7 repelling beads joined by 6 springs into a star with arms of 1, 1, 2 and 2 springs

Classical beads a to g move in three dimensions. Each of the springs ab, bc, cd, ce, cf, fg has the energy r²/2, and each of the 21 pairs of beads adds 1/r³, r being their distance. Springs can cross. Enclose the lowest energy E₀.

Bounds are rounded outwards (lower ones down, upper ones up), the best c down, and energies in other dimensions up. Gaps come from the printed bounds.

For any w > 0, 1/r³ ≥ m(w) − wr²/2 with m = (5/2)(w/3)^(3/5), and equality at w = 3/r⁵. Giving each pair a weight w leaves Σ m(w) plus a quadratic form in the positions, with the matrix Ω = L − L(w), where L is the springs' graph Laplacian and L(w) that of the weights. So Ω ⪰ 0 proves E₀ ≥ Σ m(w).

Equal weights. The degrees are 1, 2, 4, 1, 1, 2, 1, and det(λ − L) = λ(λ − 1)(λ² − 3λ + 1)(λ³ − 8λ² + 16λ − 7). Its lowest nonzero root, 0.38197, must cover the eigenvalue 7w of L(w), so w = 0.05456 (rounded down) and E₀ ≥ 4.74.

Paths. There are 6, 8, 6, 1 pairs at graph distances D = 1, 2, 3, 4. Try w = c/D⁵. By Cauchy–Schwarz a pair's r² is at most D times the sum of r² along a shortest path, so it loads each spring there by c/D⁴, shared equally among such paths. The loads, divided by c, are
bc cf: 1 + 4/16 + 4/81 + 1/256 = 1.3033
cd ce: 1 + 3/16 + 2/81 = 1.2122
ab fg: 1 + 1/16 + 3/81 + 1/256 = 1.1034
Loads up to 1 keep Ω ⪰ 0, so c ≈ 0.7673. The unrounded c gives m ≈ 1.1032, 0.1379, 0.0409, 0.0172 and E₀ ≥ 7.98. Testing Ω directly allows c = 0.834, for 8.39.

Free weights. E is convex in the Gram matrix of the beads, so its minimum in 6 dimensions is easy to find, and its unrounded distances give the best w, here rounded down.
pairs | D | r | w | m
ab fg | 1 | 1.274 | 0.892 | 1.207497
bc cf | 1 | 1.354 | 0.658 | 1.006011
cd ce | 1 | 1.328 | 0.725 | 1.066277
ac cg | 2 | 2.628 | 0.0239 | 0.137628
bd be df ef | 2 | 2.185 | 0.0601 | 0.239327
bf | 2 | 2.270 | 0.0498 | 0.213799
de | 2 | 2.125 | 0.0692 | 0.260454
ad ae dg eg | 3 | 3.304 | 0.00762 | 0.069317
af bg | 3 | 3.421 | 0.0064 | 0.062427
ag | 4 | 4.440 | 0.00173 | 0.028477
Ω has the diagonal 0.061, 0.274, 1.186, 0.07, 0.07, 0.274, 0.061, and exact elimination finds only the positive pivots 0.06, 0.08, 0.08, 0.002, 0.002, 0.003. So E₀ ≥ 8.6969. Weights of 14 digits (<0.01 s) give 8.7027324, and with the best of 150 descents in 3D,
8.7027324 ≤ E₀ ≤ 8.7027325.

Relative to the upper bound, the gap is 46% with equal weights, 8.3% with paths, 3.6% with the best c and under 0.0001% with free weights. The relaxed optimum spans 3 dimensions (numerically), with Σx² = 12.4, 5.28, 2.26 along its principal axes. The best energies found in 1D (12.1495) and in 2D (8.8402) obey the same bound.